N-representability conditions along a potential curve: starting from one Si–N σ and one π bond and one lone pair of SiN⁻ at 1.39 Å

We compare three geometries.
A. SiN⁻, with its nuclei 1.39 Å apart along z.
B. SiN⁻, with its nuclei 2.20 Å apart along z.
C. SiN⁻, with its nuclei 3.90 Å apart along z.

We keep 6 electrons in 5 atom-centred combinations of RHF/cc-pVDZ orbitals, and freeze the other 16. They are 1 = sp(Si→N), 2 = sp(N→Si), 3 = sp(Si), 4 = p(Si), 5 = p(N). At B, 3 = s(Si). At C, 1 = p(Si→N), 2 = p(N→Si), 3 = s(Si), 4 = px(Si) and 5 = px(N).

H = Σ h_pq E_pq + ½ Σ (pq|rs)(E_pq E_rs − δ_qr E_ps), where E_pq = a_p†a_q + b_p†b_q, and a and b annihilate up and down electrons. Our bounds are for this finite model, defined by these rounded integrals, with h_pq = h_qp, (pq|rs) = (qp|rs) = (rs|pq) and all others zero. Repulsion integrals under 3 were replaced by their mean field. All energies are in millihartree. H leaves out the nuclear repulsion and the frozen electrons' energy, which change with the geometry, so only the gaps can be compared between geometries. Each integral is given at A/B/C.
h11 = −1733/−1632/−1280, h22 = −2877/−2104/−1507, h33 = −1717/−1699/−1591, h44 = −1603/−1440/−1243, h55 = −2222/−1831/−1482, h12 = −603/−202/−19, h13 = −189/−197/−72, h23 = 24/−20/6, h45 = −121/−10/32
(11|11) = 396/421/353, (11|22) = 431/333/164, (11|33) = 330/352/355, (11|44) = 352/338/311, (11|55) = 369/280/153, (22|22) = 931/806/650, (22|33) = 277/219/139, (22|44) = 335/246/141, (22|55) = 715/636/587, (33|33) = 422/421/410, (33|44) = 349/352/359, (33|55) = 242/195/131, (44|44) = 374/354/351, (44|55) = 303/224/135, (55|55) = 709/662/657
(12|12) = 16/11/3, (13|13) = 33/54/73, (14|14) = 47/30/20, (15|15) = 15/4/0, (23|23) = 8/0/0, (25|25) = 112/52/33, (34|34) = 64/70/77, (45|45) = 8/4/0
(11|12) = 30/18/7, (11|13) = 31/44/17, (11|23) = −9/0/0, (11|45) = 8/−3/−6, (22|12) = 45/3/14, (22|13) = 48/55/26, (22|23) = −52/−20/0, (22|45) = −6/−13/−12, (33|12) = −4/−5/11, (33|13) = −25/−24/−10, (33|23) = 17/8/0, (33|45) = −11/−13/−9, (44|12) = 13/4/7, (44|13) = 23/19/4, (44|23) = −4/0/0, (44|45) = 0/−7/−7, (55|12) = 31/−4/13, (55|13) = 41/43/23, (55|23) = −39/−16/0, (55|45) = −11/−16/−13
(12|13) = 12/11/0, (12|23) = −4/0/0, (12|45) = 6/4/0, (13|23) = −13/−7/5, (13|45) = 6/4/0, (14|15) = 19/5/0, (14|25) = 26/9/0, (14|34) = 34/21/6, (15|25) = 20/3/0, (15|34) = 13/6/0, (25|34) = 13/6/0, (25|35) = −7/0/0, (34|35) = −9/−6/−3

We want one set of conditions that bounds the energy E of the lowest singlet well at all three geometries. Which are needed where? The variational 2-RDM (two-electron reduced density matrix) lower bound, or bootstrap, is a semidefinite program. Its unknowns are the one- and two-body moments (expectation values), and it minimizes ⟨H⟩ under conditions that the true state meets. The moments that it finds, the minimizer, need not be those of any state. They can be taken real, and averaged over spin rotations and the changes of orbitals' signs that leave H unchanged. We start with the sum rules ⟨N⟩ = 6, ⟨E_pq N⟩ = 6⟨E_pq⟩ and ⟨S²⟩ = 0, and with ⟨O†O⟩ ≥ 0 for every O that removes two electrons (the P condition), adds two (Q) or moves one (G). At each step we try further conditions, going on to larger ones, up to a limit, if none gains much. We shortlist them by their results, and from that list keep the cheapest that lowers the largest gap at least half as much as the best.

For orbital 1, say, α1 = a1†a1, β1 = b1†b1, α1′ = 1 − α1, n1 = E11, m1 = 2 − n1, q1 = n1 − 1, S1 is its spin, and z1 and s1 project on zero and single occupation. Numbers are computed in floating point unless they are called proved. Proved bounds are rounded outwards. Unproved energies and gains can be off by 1 in their last digit, as we round them so that they add up. Working uses the printed numbers, an expectation value given without working uses the unrounded moments, and a 0 may be a small number rounded.

The upper bounds come from trial states. Their main configurations are given as the number of electrons in each orbital, with their weights rounded down.
At A, the lowest singlet eigenvector is at −8038.277, with 02211 32.3%, 11211 26.7%, 11202 13.6%, 02202 10.9%, 02220 5.7%, 20211 3.7%.
At B, the lowest singlet eigenvector is at −6226.729, with 11211 45.4%, 02211 28.8%, 11202 9.9%, 20211 4.2%, 02220 3.6%, 20202 3.1%.
At C, the lowest singlet eigenvector is at −5039.209, with 11211 93.8%, 02211 4.5%, 11202 0.77%, 20211 0.28%, 21111 0.19%, 02220 0.11%.

Step 1. P, Q and G leave gaps of 1.534, 6.974 and 10.452.

We look at A. We show a few of the moments, rounded, in units of 10⁻⁴. We mostly pick ones that differ a lot from the trial state's, or that a test below depends on.
moment | meaning | trial state | minimizer
S1·S2 | spin correlation of sp(Si→N) and sp(N→Si) | −3264 | −3315
S1·S4 | spin correlation of sp(Si→N) and p(Si) | 120 | 148
S1·S5 | spin correlation of sp(Si→N) and p(N) | −132 | −166
S2·S4 | spin correlation of sp(N→Si) and p(Si) | −127 | −158
S2·S5 | spin correlation of sp(N→Si) and p(N) | 118 | 148
E13 | an electron from sp(Si) to sp(Si→N) | 139 | 147
E13² | a pair from sp(Si) to sp(Si→N) | −342 | −462
Against the trial state, the minimizer changes the terms of H that move no electrons by −2.82. Among the others, it saves most on moving an electron from sp(Si) to sp(Si→N) (−0.53), then a pair from sp(Si) to sp(Si→N) (−0.40), then two electrons from sp(Si→N) and sp(N→Si) to p(Si) and p(N) (−0.27).

We look at B.
moment | meaning | trial state | minimizer
s5 | p(N) singly occupied | 7887 | 8042
S1·S2 | spin correlation of sp(Si→N) and sp(N→Si) | −4205 | −4335
S1·S4 | spin correlation of sp(Si→N) and p(Si) | 468 | 505
E13 | an electron from s(Si) to sp(Si→N) | 345 | 388
E13² | a pair from s(Si) to sp(Si→N) | −444 | −665
Against the trial state, the minimizer changes the terms of H that move no electrons by −10.08. Among the others, it saves most on moving a pair from s(Si) to sp(Si→N) (−1.19), then an electron from s(Si) to sp(Si→N) (−0.93), then a pair from s(Si) to p(Si) (−0.62).

To find the numbered tests, we scan thousands of simple inequalities at the minimizer, and pick a few that it breaks, favouring short ones with a large estimated gain.

Erdahl's T2 condition is ⟨O†O + OO†⟩ ≥ 0 for any sum O of products of a creator followed by two annihilators. The three-body terms cancel.
(1) This tests the amplitude for moving two electrons from sp(N→Si) and p(Si) to sp(Si→N) and p(N) with the T2 operators u = E41a2, v = E42a1 and w = E52a2, writing (u,v) for ⟨u†v + vu†⟩.
(u,u) = ⟨½ + ½ q1q2 − ½ q1q4 − ½ q2q4 − 2 S1·S4⟩ = 1928
(v,v) = ⟨½ + ½ q1q2 − ½ q1q4 − ½ q2q4 − 2 S2·S4⟩ = 4025
(w,w) = ⟨½ − ½ s2 − ½ q2q5⟩ = 2326
(u,v) = ⟨−¼ − ¼ q1q2 + ¼ q1q4 + ¼ q2q4 − S1·S2 + S1·S4 + S2·S4⟩ = 2827
(u,w) = ⟨½ E52E14⟩ = −1959
(v,w) = ⟨−½ E12E54 − ½ E52E14⟩ = −2526
For O = 4u − 2v + w, (O,O) = 16(1928) + 4(4025) + 2326 − 16(2827) + 8(−1959) − 4(−2526) = −1526, which is impossible. The trial state gives 1420.

We look at C.
moment | meaning | trial state | minimizer
q5 | excess electrons in px(N) | 76 | 746
s4 | px(Si) singly occupied | 9893 | 9206
q2q5 | excess electrons in p(N→Si) times excess electrons in px(N) | −22 | −575
E54 | an electron from px(Si) to px(N) | 1455 | 2452
E21q5 | an electron from p(Si→N) to p(N→Si), times excess electrons in px(N) | −46 | 866
Against the trial state, the minimizer changes the terms of H that move no electrons by −3.52. Among the others, it saves most on moving an electron from px(Si) to px(N) (−2.28), then a pair from s(Si) to p(Si→N) (−1.82), then a pair from s(Si) to px(Si) (−1.48).

(2) X = q2 + q5, the electrons in p(N→Si) and px(N) less 2, takes integer values, so X² ≥ X.
⟨X⟩ = ⟨q2 + q5⟩ = 1187 + 746 = 1933
⟨X²⟩ = ⟨2 − s2 − s5 + 2 q2q5⟩ = 20000 − 8794 − 9240 + 2(−575) = 816
⟨½X(X − 1)⟩ = ½(816) − ½(1933) = −558.5, which is impossible. The trial state gives 33.

T1 is like T2, but for products of three annihilators.
(3) This tests the amplitude for moving an electron from p(Si→N) to p(N→Si) with the T1 operators u = a2a5b5, v = a1a5b5 and w = a2b4a5.
(u,u) = ⟨α2α5β5 + α2′α5′β5′⟩ = ⟨½ − ½ s5 + ½ q2q5⟩ = 92
(v,v) = ⟨α1α5β5 + α1′α5′β5′⟩ = ⟨½ − ½ s5 + ½ q1q5⟩ = 663
(w,w) = ⟨α2β4α5 + α2′β4′α5′⟩ = ⟨¼ + ¼ q2q4 + ¼ q2q5 + ¼ q4q5 − ⅓ S2·S4 + ⅓ S2·S5 − ⅓ S4·S5⟩ = 5868
(u,v) = ⟨−a2†a1 + a2†a1α5 + a2†a1β5⟩ = ⟨½ E21q5⟩ = 433
(u,w) = ⟨b5†b4 − b5†b4α2 − b5†b4α5⟩ = ⟨⅙ E54 − ½ E54n5 − ⅓ E54q2 − ⅙ E24E52⟩ = −579
(v,w) = ⟨−a1†b5†b4a2⟩ = ⟨−⅓ E12E54 − ⅙ E52E14⟩ = 1600
For O = 4u − 3v + w, (O,O) = 16(92) + 9(663) + 5868 − 24(433) + 8(−579) − 6(1600) = −11317, which is impossible. The trial state gives 3190. Mixing in 11317/14507 ≈ 78% of the trial state would repair it, so alone it can close at most that much of the gap.

Braces limit O to some orbitals. Three sets in braces give the orbitals for each of O's three factors. Doublet or quartet limits O to that spin. We can ask that a few orbitals have a positive reduced density matrix, with only the electron numbers and spins that the other orbitals can complete. Its higher moments are new unknowns, shared with any other condition on those orbitals.
A condition's cost is its number of Lagrange multipliers: one for an equation or inequality, and r(r + 1)/2 for each spin block with r rows, which makes 1000 for P, Q and G. Its gain is the rise in the bound when we add it and solve again.
To search for good orbitals for a type of condition, we estimate the gains of many choices at one geometry, solve with up to three of the most promising, and list the best at that geometry. Other candidates may just take the orbitals of a numbered test. In all we solve with 15 conditions, and list 9.
condition | cost | gain at A | gain at B | gain at C | largest gap
(3) alone | 1 | 0.000 | 0.000 | 0.502 | 9.950
(1) with any coefficients | 6 | 0.000 | 0.172 | 0.045 | 10.407
(2) for every choice of orbitals | 10 | 0.000 | 0.000 | 6.959 | 6.974
density matrix of {2,3} | 15 | 0.000 | 0.000 | 0.003 | 10.449
quartet T2 on {4,5}†{1,5}{2,5} | 21 | 0.006 | 0.313 | 0.602 | 9.850
T1 on {5}{1,2}{4,5} | 24 | 0.000 | 0.219 | 0.933 | 9.519
T2 on {1,3} | 39 | 0.000 | 0.000 | 0.002 | 10.450
T2 on {3}†{1,3}{4,5} | 46 | 0.120 | 0.000 | 0.024 | 10.428
quartet T2 on {4,5}†{1,4,5}{2,4,5} | 78 | 0.051 | 0.993 | 1.285 | 9.167
We keep (2) for every choice of orbitals, and the gaps become 1.534, 6.974 and 3.493.

Step 2. The largest gap is at B.
moment | meaning | trial state | minimizer
s5 | p(N) singly occupied | 7887 | 8042
S1·S2 | spin correlation of sp(Si→N) and sp(N→Si) | −4205 | −4335
S1·S4 | spin correlation of sp(Si→N) and p(Si) | 468 | 505
E13² | a pair from s(Si) to sp(Si→N) | −444 | −665
E43E53 | electrons from s(Si) to p(Si) and from s(Si) to p(N) | 502 | 688

(4) This tests the amplitude for moving two electrons from sp(N→Si) and p(Si) to sp(Si→N) and p(N) with the T2 operators u = E25a5, v = E14a5 and w = E13a3.
(u,u) = ⟨½ − ½ s5 − ½ q2q5⟩ = 1244
(v,v) = ⟨½ − ½ q1q4 − ½ q1q5 + ½ q4q5 − 2 S1·S4⟩ = 3006
(w,w) = ⟨½ − ½ q1 − ½ m3 + z3 + ½ q1m3⟩ = 6388
(u,v) = ⟨½ E52E14⟩ = −1959
(u,w) = 0
(v,w) = ⟨½ E43E53⟩ = 344
For O = 20u + 13v − w, (O,O) = 400(1244) + 169(3006) + 6388 + 520(−1959) − 40(0) − 26(344) = −15622, which is impossible. The trial state gives 22553. So alone it can close at most 15622/38175 ≈ 41% of the gap.

(5) This tests the amplitude for moving two electrons from s(Si) to p(Si) and p(N) with the T1 operators u = a4a5b5, v = a3b3a5 and w = a3b3a4.
(u,u) = ⟨α4α5β5 + α4′α5′β5′⟩ = ⟨½ − ½ s5 + ½ q4q5⟩ = 16
(v,v) = ⟨α3β3α5 + α3′β3′α5′⟩ = ⟨½ − ½ m3 + ½ q5 + z3 − ½ m3q5⟩ = 5468
(w,w) = ⟨α3β3α4 + α3′β3′α4′⟩ = ⟨½ − ½ m3 + ½ q4 + z3 − ½ m3q4⟩ = 4463
(u,v) = ⟨−a4†b5†b3a3⟩ = ⟨−½ E43E53⟩ = −344
(u,w) = ⟨a5†b5†b3a3⟩ = ⟨½ E53²⟩ = −107
(v,w) = ⟨a5†a4 − a5†a4α3′ − a5†a4β3′⟩ = ⟨½ E54 − ½ E54m3⟩ = 3602
For O = 20u + 2v − w, (O,O) = 400(16) + 4(5468) + 4463 + 80(−344) − 40(−107) − 4(3602) = −4913, which is impossible. The trial state gives 5440. So alone it can close at most 4913/10353 ≈ 47% of the gap.

We solve with 24 conditions, and list 11. From a long list like this one we also drop some at random, but never the best of all at that geometry.
condition | cost | gain at A | gain at B | gain at C | largest gap
(4) alone | 1 | 0.000 | 0.076 | 0.000 | 6.898
(5) alone | 1 | 0.000 | 0.039 | 0.000 | 6.935
(5) with any coefficients | 6 | 0.000 | 0.040 | 0.003 | 6.934
quartet T2 on {4}†{1,4,5}{2,4,5} | 21 | 0.010 | 0.517 | 0.390 | 6.457
T1 on {1,2,3} | 37 | 0.002 | 0.210 | 0.033 | 6.764
T1 on {1,2,5} | 37 | 0.000 | 0.000 | 0.105 | 6.974
T2 on {1,2} | 39 | 0.000 | 0.000 | 0.000 | 6.974
T2 on {4,5}†{1,2}{4,5} | 172 | 0.051 | 1.083 | 1.073 | 5.891
T1 on {1,2,4,5} | 220 | 0.024 | 0.940 | 1.303 | 6.034
T2 on {4,5}†{4,5}{1,2,3} | 378 | 0.152 | 1.385 | 1.098 | 5.589
T1 on {1,5}{1,2,3,4}{1,2,4,5} | 510 | 0.317 | 1.524 | 1.337 | 5.450
We keep T2 on {4,5}†{1,2}{4,5}, and the gaps become 1.483, 5.891 and 2.420.

Step 3. The largest gap is at B.
moment | meaning | trial state | minimizer
m3 | holes in s(Si) | 100 | 167
s2 | sp(N→Si) singly occupied | 5733 | 5791
q2q4 | excess electrons in sp(N→Si) times excess electrons in p(Si) | 440 | 602
E13 | an electron from s(Si) to sp(Si→N) | 345 | 363
E21m1 | an electron from sp(Si→N) to sp(N→Si), times holes in sp(Si→N) | 6105 | 6047

(6) This tests the amplitude for moving two electrons from s(Si) to sp(Si→N) and sp(N→Si) with the T1 operators u = a1a2b2, v = a1b1a2 and w = a2a3b3.
(u,u) = ⟨α1α2β2 + α1′α2′β2′⟩ = ⟨½ − ½ s2 + ½ q1q2⟩ = 5000 − ½(5791) + ½(−4165) = 22
(v,v) = ⟨α1β1α2 + α1′β1′α2′⟩ = ⟨½ − ½ s1 + ½ q1q2⟩ = 5000 − ½(5769) + ½(−4165) = 33
(w,w) = ⟨α2α3β3 + α2′α3′β3′⟩ = ⟨½ + ½ q2 − ½ m3 + z3 − ½ q2m3⟩ = 5000 + ½(2793) − ½(167) + 64 − ½(55) = 6349.5
(u,v) = ⟨b2†b1 − b2†b1α1 − b2†b1α2⟩ = ⟨−½ E21n2 + ½ E21m1⟩ = −½(6065) + ½(6047) = −9
(u,w) = ⟨−a1†b2†b3a3⟩ = ⟨−½ E13E23⟩ = −½(594) = −297
(v,w) = ⟨a1†b1†b3a3⟩ = ⟨½ E13²⟩ = ½(−664) = −332
For O = 12u + 10v + w, (O,O) = 144(22) + 100(33) + 6349.5 + 240(−9) + 24(−297) + 20(−332) = −3110.5, which is impossible. The trial state gives 4076.

We solve with 11 conditions, and list 6.
condition | cost | gain at A | gain at B | gain at C | largest gap
T2 on {1,2} | 39 | 0.000 | 0.000 | 0.000 | 5.891
(6) for every choice of orbitals | 60 | 0.000 | 0.091 | 0.000 | 5.800
T1 on {1,2,4,5} | 220 | 0.004 | 0.199 | 0.232 | 5.692
T1 on {2,3}{1,2,4,5}{1,2,4,5} | 451 | 0.244 | 0.463 | 0.249 | 5.428
density matrix of {1,2,4,5} | 475 | 1.063 | 4.039 | 2.206 | 1.852
T2 on {1,2,4,5}†{1,2}{2,4} | 484 | 0.028 | 0.387 | 0.157 | 5.504
We keep the density matrix of {1,2,4,5}, and the gaps become 0.420, 1.852 and 0.214.

Step 4. The largest gap is at B.
moment | meaning | trial state | minimizer
m3 | holes in s(Si) | 100 | 147
s4 | p(Si) singly occupied | 7887 | 7828
m3q4 | holes in s(Si) times excess electrons in p(Si) | 42 | 88
E13 | an electron from s(Si) to sp(Si→N) | 345 | 340
E23 | an electron from s(Si) to sp(N→Si) | −91 | −14

We solve with 8 conditions, and list 4.
condition | cost | gain at A | gain at B | gain at C | largest gap
T2 on {1,2,3}†{3}{1,2} | 99 | 0.000 | 0.020 | 0.009 | 1.832
density matrices of {1,2,3}, {1,3,4} and {1,3,5} | 273 | 0.130 | 0.544 | 0.174 | 1.308
T2 on {1,2,3} | 423 | 0.018 | 0.173 | 0.023 | 1.679
density matrix of {1,2,3,4} | 475 | 0.321 | 1.455 | 0.205 | 0.397
We keep the density matrix of {1,2,3,4}, and the gaps become 0.099, 0.397 and 0.009.

T2′ extends T2 by letting each of its two squares add its own single annihilators, on any of the same orbitals, to O.
The non-parallelity error, the largest gap less the smallest, has gone from 8.918 to 0.388. For comparison, P, Q and G would leave 0.502, 4.131 and 8.545 with all of T1 at a cost of 875, or 0.012, 0.696 and 7.384 with all of T2′ at a cost of 10455.

For the conditions that we kept, the Lagrange multipliers write H as a constant plus terms with nonnegative expectation values (a sum-of-squares certificate, too long to print). Rounding them and the trial states, checking in exact arithmetic and rounding the result outwards proves −8038.376 ≤ E(A) ≤ −8038.276, −6227.126 ≤ E(B) ≤ −6226.728 and −5039.219 ≤ E(C) ≤ −5039.209.
Evaluating the certificate in the trial state shows where the remaining gap at B is, rounded so as to add up: 0.024 in P, 0.132 in Q, 0.108 in G, 0.091 in the density matrix of {1,2,4,5} and 0.042 in the density matrix of {1,2,3,4}. The other conditions have under 0.001 each.